Ground-state bootstrap of two coupled Kerr oscillators

Bosonic modes a and b have, with no cut-off on the number of quanta,
  H = a†²a² − 4a†a + b†²b² − 4b†b − 2(a†b + b†a).
Bound its lowest eigenvalue E₀ on both sides.

Bounds, including derived ones, are rounded outwards (lower ones down, upper ones up). Widths, growth factors and percentages come from the printed numbers, and keep two significant digits.

H conserves a†a + b†b. Means are taken in a ground state, averaged over all phase rotations that fix H, (a, b) → (b, a) and complex conjugation, so they are real. The equations of motion are
  [a, H] = 2a†a² − 4a − 2b
  [b, H] = 2b†b² − 2a − 4b
No operator lowers the ground energy, so ⟨O†[H, O]⟩ ≥ 0:
  O = a: −2⟨a†²a²⟩ + 4⟨a†a⟩ + 2⟨b†a⟩ ≥ 0
  O = a†: 2⟨a†²a²⟩ − 2⟨b†a⟩ − 4 ≥ 0
  O = a†a: 2⟨b†a⟩ ≥ 0
  O = a†b: 2⟨a†²b†a²b⟩ − 2⟨a†b†²ab²⟩ + 2⟨a†b†a²⟩ + 4⟨a†b†ab⟩ − 2⟨b†²ab⟩ − 2⟨b†²b²⟩ + 2⟨b†a⟩ ≥ 0

For a short certificate, H equals −22.4 + Σ v†Gv, where the positive pivots of G's Gaussian elimination show that it is a sum of squares:
  v = (b†b, b†a, a†b, a†a, 1), G = [0.8979, −0.1956, 0.3671, −0.31435, −2.5319; −0.1956, 0.1659, −0.09674, 0.3671, −0.8044; 0.3671, −0.09674, 0.1659, −0.1956, −0.8044; −0.31435, 0.3671, −0.1956, 0.8979, −2.5319; −2.5319, −0.8044, −0.8044, −2.5319, 22.4], pivots ≈ 0.90, 0.12, 0.014, 0.013, 0.042
    v†Gv = 0.8979a†²a² + 0.1715(a†²ab + a†b†a²) − 0.09674(a†²b² + b†²a²) − 0.2969a†b†ab + 0.1715(a†b†b² + b†²ab) + 0.8979b†²b² − 4a†a − 2(a†b + b†a) − 4b†b + 22.4
  v = (b², ab, a²), G = [0.1021, −0.1715, 0.09674; −0.1715, 0.2969, −0.1715; 0.09674, −0.1715, 0.1021], pivots ≈ 0.10, 0.0088, 0.0013
    v†Gv = 0.1021a†²a² − 0.1715(a†²ab + a†b†a²) + 0.09674(a†²b² + b†²a²) + 0.2969a†b†ab − 0.1715(a†b†b² + b†²ab) + 0.1021b†²b²
So E₀ ≥ −22.4. With squares only, the optimum has ⟨(a†a + b†b − 6)(a†a + b†b − 7)⟩ = −0.10, which no whole number of quanta allows. Imposing the sign of such products, near the mean numbers that diagonalization gives for the Kerr modes and their total, closes 7.9% of its distance from the best upper bound found below.

By themselves, squares O†O with O above degree 2 add nothing, since their leading terms can't cancel. They count in the rows that impose both ⟨O†O⟩ ≥ 0 and ⟨O†[H, O]⟩ ≥ 0, which do not use the products. The table has the least and greatest ⟨H⟩ that the constraints allow, for all O up to a degree, from exactly checked semidefinite duals. The width between them is relative to 4.23, the best upper bound's gain over the best coherent state, whose energy is about −18.

constraints | free moments | lower | upper | width | seconds
squares only | 6 | −22.3210 | none | — | 0.08
squares and such products | 6 | −22.3138 | none | — | 0.1
both, degree 2 | 10 | −22.315 | −7.09 | 3.6 | 0.2
both, degree 3 | 17 | −22.264 | −21.12 | 0.27 | 0.4
both, degree 4 | 25 | −22.258 | −22.12 | 0.033 | 0.7
both, degree 5 | 35 | −22.2351 | −22.133 | 0.024 | 1
both, degree 6 | 46 | −22.23015324 | −22.23015323 | 2.4×10⁻⁹ | 4

A trial state with 30 oscillator states a mode gives E₀ ≤ −22.23015323. With constraints left out at degree 5, each bound's distance from the opposite end of the best interval, [−22.23015324, −22.23015323], grows by the factor in brackets:

restriction | lower | upper
O above degree 2 only annihilates | −22.315 (×17) | −7.09 (×160)
O above degree 2 has at most one creation operator | −22.259 (×5.8) | −9.16 (×130)
no O above degree 2 mixes modes | −22.260 (×6.0) | −17.88 (×45)
⟨O†[H, O]⟩ ≥ 0 only to degree 4, stationarity kept | −22.253 (×4.6) | −22.12 (×1.1)
⟨O†O⟩ only to degree 4 | −22.249 (×3.8) | −22.133 (×1.0)

With ⟨H⟩ at most the trial state's energy, the constraints bound other means, beside uncertified values.

mean of | certified at degree 5 | an optimum with squares only
a†a | [3.38, 3.51] | 3.38
a†²a² | [8.87, 9.58] | 8.84
a†b + b†a | [6.46, 6.69] | 6.47
a†b†ab | [10.64, 11.43] | 10.70

The best coherent state, rounded to a = 1.7 and b = 1.7, gives E₀ ≤ −17.975. On the Fock states |1, 6⟩, |2, 5⟩, |3, 4⟩, |4, 3⟩, |5, 2⟩,
  H = [2, −4√3, 0, 0, 0; −4√3, −6, −2√15, 0, 0; 0, −2√15, −10, −8, 0; 0, 0, −8, −10, −2√15; 0, 0, 0, −2√15, −6],
and the vector (0.16, 0.55, 1, 0.97, 0.47) gives E₀ ≤ −22.01. The ratio ⟨a†²a²⟩/⟨a†a⟩² is in [0.71, 0.84], so the number distribution is narrower than Poisson's.